An entropy bound for a polygonal well

(a) A particle in the plane has H = −∇² + N² (ħ²/2m = 1), where N = max[x + 3y, y − 2x, −3y, x − y]. Enclose its lowest energy E₀.
(b) As in (a), with N = max[y − 2x, −3y, 3x − y, x + 3y].
(c) As in (a), with N = max[y − 2x, −3y, 6x − y, x + 3y].

Bounds are rounded outwards (lower ones down, upper ones up). Percentage gaps come from the rounded numbers as printed.

(a) Cut the polygon N ≤ 1 into triangles from the origin. The polygon's sides are
  x + 3y = 1 from (1, 0) to (−2/7, 3/7): area 3/14, |∇N|² = 10
  y − 2x = 1 from (−2/7, 3/7) to (−2/3, −1/3): area 4/21, |∇N|² = 5
  −3y = 1 from (−2/3, −1/3) to (2/3, −1/3): area 2/9, |∇N|² = 9
  x − y = 1 from (2/3, −1/3) to (1, 0): area 1/6, |∇N|² = 2
So its area is A = 3/14 + 4/21 + 2/9 + 1/6 = 50/63, and |∇N|² has the mean μ = (15/7 + 20/21 + 2 + 1/3)/(50/63) = 171/25.

The logarithmic Sobolev inequality and Gibbs's principle give βE₀ ≥ 2 + ln(πβ/Z) for every β > 0, where Z = ∫exp(−βN²) = A/β. The best β makes the right side 2. The logarithmic Sobolev bound is E₀ ≥ 2√(π/A) = 2√(63π/50) = 3√14·√π/5 > 3.97.

The state exp(−aN²/2) has the energy μa + 1/a. The best width of the trial state gives E₀ ≤ 2√μ = 2√(171/25) = 6√19/5 < 5.24.

So 3.97 ≤ E₀ ≤ 5.24, a gap of 24% of the upper bound. A grid gives about 4.40 (uncertified).

(b) The polygon's sides are
  y − 2x = 1 from (−2/7, 3/7) to (−2/3, −1/3): area 4/21, |∇N|² = 5
  −3y = 1 from (−2/3, −1/3) to (2/9, −1/3): area 4/27, |∇N|² = 9
  3x − y = 1 from (2/9, −1/3) to (2/5, 1/5): area 4/45, |∇N|² = 10
  x + 3y = 1 from (2/5, 1/5) to (−2/7, 3/7): area 4/35, |∇N|² = 10
So its area is A = 4/21 + 4/27 + 4/45 + 4/35 = 512/945, and |∇N|² has the mean μ = (20/21 + 4/3 + 8/9 + 8/7)/(512/945) = 255/32.

The logarithmic Sobolev bound is E₀ ≥ 2√(π/A) = 2√(945π/512) = 3√210·√π/16 > 4.81.

The best width of the trial state gives E₀ ≤ 2√μ = 2√(255/32) = √510/4 < 5.65.

So 4.81 ≤ E₀ ≤ 5.65, a gap of 15% of the upper bound. A grid gives about 4.97 (uncertified).

(c) The polygon's sides are
  y − 2x = 1 from (−2/7, 3/7) to (−2/3, −1/3): area 4/21, |∇N|² = 5
  −3y = 1 from (−2/3, −1/3) to (1/9, −1/3): area 7/54, |∇N|² = 9
  6x − y = 1 from (1/9, −1/3) to (4/19, 5/19): area 17/342, |∇N|² = 37
  x + 3y = 1 from (4/19, 5/19) to (−2/7, 3/7): area 11/133, |∇N|² = 10
So its area is A = 4/21 + 7/54 + 17/342 + 11/133 = 1625/3591, and |∇N|² has the mean μ = (20/21 + 7/6 + 629/342 + 110/133)/(1625/3591) = 17184/1625.

The logarithmic Sobolev bound is E₀ ≥ 2√(π/A) = 2√(3591π/1625) = 6√25935·√π/325 > 5.26.

The best width of the trial state gives E₀ ≤ 2√μ = 2√(17184/1625) = 8√69810/325 < 6.51.

So 5.26 ≤ E₀ ≤ 6.51, a gap of 19% of the upper bound. A grid gives about 5.51 (uncertified).